Contact forces on a line: energy bounds for AAAABB with masses 2 : 3

Particles on a continuous line, at zero total momentum, have H = Σpᵢ²/2mᵢ − Σgᵢⱼ δ(xᵢ − xⱼ), with ħ = 1, masses m_A = 2 and m_B = 3, and couplings g_AA = 3, g_AB = 1 and g_BB = 0. Like particles are bosons. Bound the bottom E of the spectrum of AAAABB, and test its stability.

Bounds given as decimals are rounded outwards (lower ones down, upper ones up), and decimal values of ε down. Percentages come from the printed numbers.

Pairs. If the kinetic energy is shared out as Σaᵢⱼpᵢⱼ², with pᵢⱼ conjugate to xᵢ − xⱼ, each attractive pair contributes at least −g²/4a. With μ the reduced mass, the naive a = 1/(10μ) drops the pairs' overall motion, and Hall and Post's a = (mᵢ + mⱼ)/(2μΣm) does not. Their optimized version also mixes spectators' momenta into each pᵢⱼ (particles are numbered alphabetically). Percentages are gaps to the best upper bound, relative to its size.
The attractive pairs AA and AB get a = (1/10, 1/12) and E ≥ 6 × (−45/2) + 8 × (−3) = −159 (150%), or a = (1/7, 25/168) and E ≥ 6 × (−63/4) + 8 × (−42/25) = −5397/50 (70%). With p₁₂ = (p₁ − p₂)/2 and p₁₅ = (p₁ − p₅)/2 + (5/27)(p₂ + p₃ + p₄) + (17/108)p₆, the shares can be a = (0.2309, 0.09625), rounded down, and E ≥ −79.25 (25%).

Orderings. Cut space into the orderings of the particles, and split each contact's g into shares y and y′ for the two orderings that meet there. In one ordering, give the particles numbers u that step up by y from left to right. Completing the squares |∂ᵢΨ + 2mᵢuᵢΨ|², with Σmu shifted to 0, absorbs those shares and leaves the energy ε = −2[Σmu² − (Σmu)²/Σm], so E ≥ min ε. One choice is y = g/2. Another is Barta's, 2mᵢuᵢ = −∂ᵢ ln ψ for ψ = exp(−Σκᵢⱼ|xᵢ − xⱼ|) with κ = μg, and then ε is ψ's local energy. Mirror images are counted together.
Here κ = 3 (AA), 6/5 (AB) and 0 (BB).
ordering | ε for y = g/2 | 2mu from ψ | its ε
AAAABB | −678/7 | −57/5, −27/5, 3/5, 33/5, 24/5, 24/5 | −1461/25
AAABAB | −447/7 | −57/5, −27/5, 3/5, 12/5, 9, 24/5 | −1623/25
AAABBA | −348/7 | −57/5, −27/5, 3/5, 12/5, 12/5, 57/5 | −1857/25
AABAAB | −1777/28 | −57/5, −27/5, 0, 3, 9, 24/5 | −1653/25
AABABA | −227/7 | −57/5, −27/5, 0, 3, 12/5, 57/5 | −1887/25
AABBAA | −34 | −57/5, −27/5, 0, 0, 27/5, 57/5 | −1989/25
ABAAAB | −612/7 | −57/5, −12/5, −3, 3, 9, 24/5 | −1551/25
ABAABA | −191/4 | −57/5, −12/5, −3, 3, 12/5, 57/5 | −357/5
BAAAAB | −543/4 | −24/5, −9, −3, 3, 9, 24/5 | −1317/25
Halving is limited by BAAAAB, where u = (0, 1/2, 2, 7/2, 5, 11/2) and E ≥ −2[695/4 − (77/2)²/14] = −543/4 (114%). Barta's choice is limited by AABBAA, and gives E ≥ −1989/25 (25%).

Best shares. Maximizing min ε, with y + y′ ≥ g at each contact, is a convex problem, whose solution is rounded here. The last column compares its multipliers with the orderings' probabilities in the best one-term trial state, each rounded so that they add up to 1.
ordering | y | ε | probability
AAAABB | 1.5, 1.5, 1.5, −0.591, 0 | −63.88 | 0.181 / 0.195
AAABAB | 1.5, 1.5, 0.26, 1.591, −0.921 | −63.88 | 0.145 / 0.143
AAABBA | 1.5, 1.5, 0.273, 0, 1.921 | −63.89 | 0.095 / 0.083
AABAAB | 1.5, 1.124, 0.74, 1.5, −0.964 | −63.88 | 0.138 / 0.135
AABABA | 1.5, 1.129, 0.727, −0.102, 1.964 | −63.88 | 0.092 / 0.079
AABBAA | 1.5, 1.102, 0, 1.102, 1.5 | −63.88 | 0.041 / 0.035
ABAAAB | 1.996, −0.124, 1.5, 1.5, −0.995 | −63.87 | 0.150 / 0.153
ABAABA | 1.995, −0.129, 1.5, −0.129, 1.995 | −63.88 | 0.050 / 0.045
BAAAAB | −0.996, 1.5, 1.5, 1.5, −0.996 | −63.88 | 0.108 / 0.132
So E ≥ −63.89, and with six decimals in y, E ≥ −63.88 (0.55%, 0.09 s).

Upper bounds. The state exp(−Σ c × gap between neighbours) is continuous if each rate c depends only on the two groups that the gap separates, and an ordering then has weight Π1/c, as does its mirror image.
Barta's ψ has c = 57/5 (A|AAABB), 24/5 (B|AAAAB), 84/5 (AA|AABB), 69/5 (AB|AAAB), 48/5 (BB|AAAA), 81/5 (AAA|ABB) and 84/5 (AAB|AAB), and the weighted mean of its ε gives E ≤ −62.65. Rates (11, 6.4, 17, 15, 11, 17, 18) give −63.37, and a sum of six such terms gives −63.53 (3.1 s).

Result. The same method bounds the fragments, whose energies are the break-up thresholds. For the whole cluster, −63.88 ≤ E ≤ −63.53. The thresholds obey E(AAAAB) ≥ −54.25, E(AAAA) + E(BB) ≥ −45.00, E(AAABB) ≥ −28.75 and E(AAAB) + E(AB) ≥ −23.82, and the rest are no lower than the last, so AAAABB is stable by at least 9.2.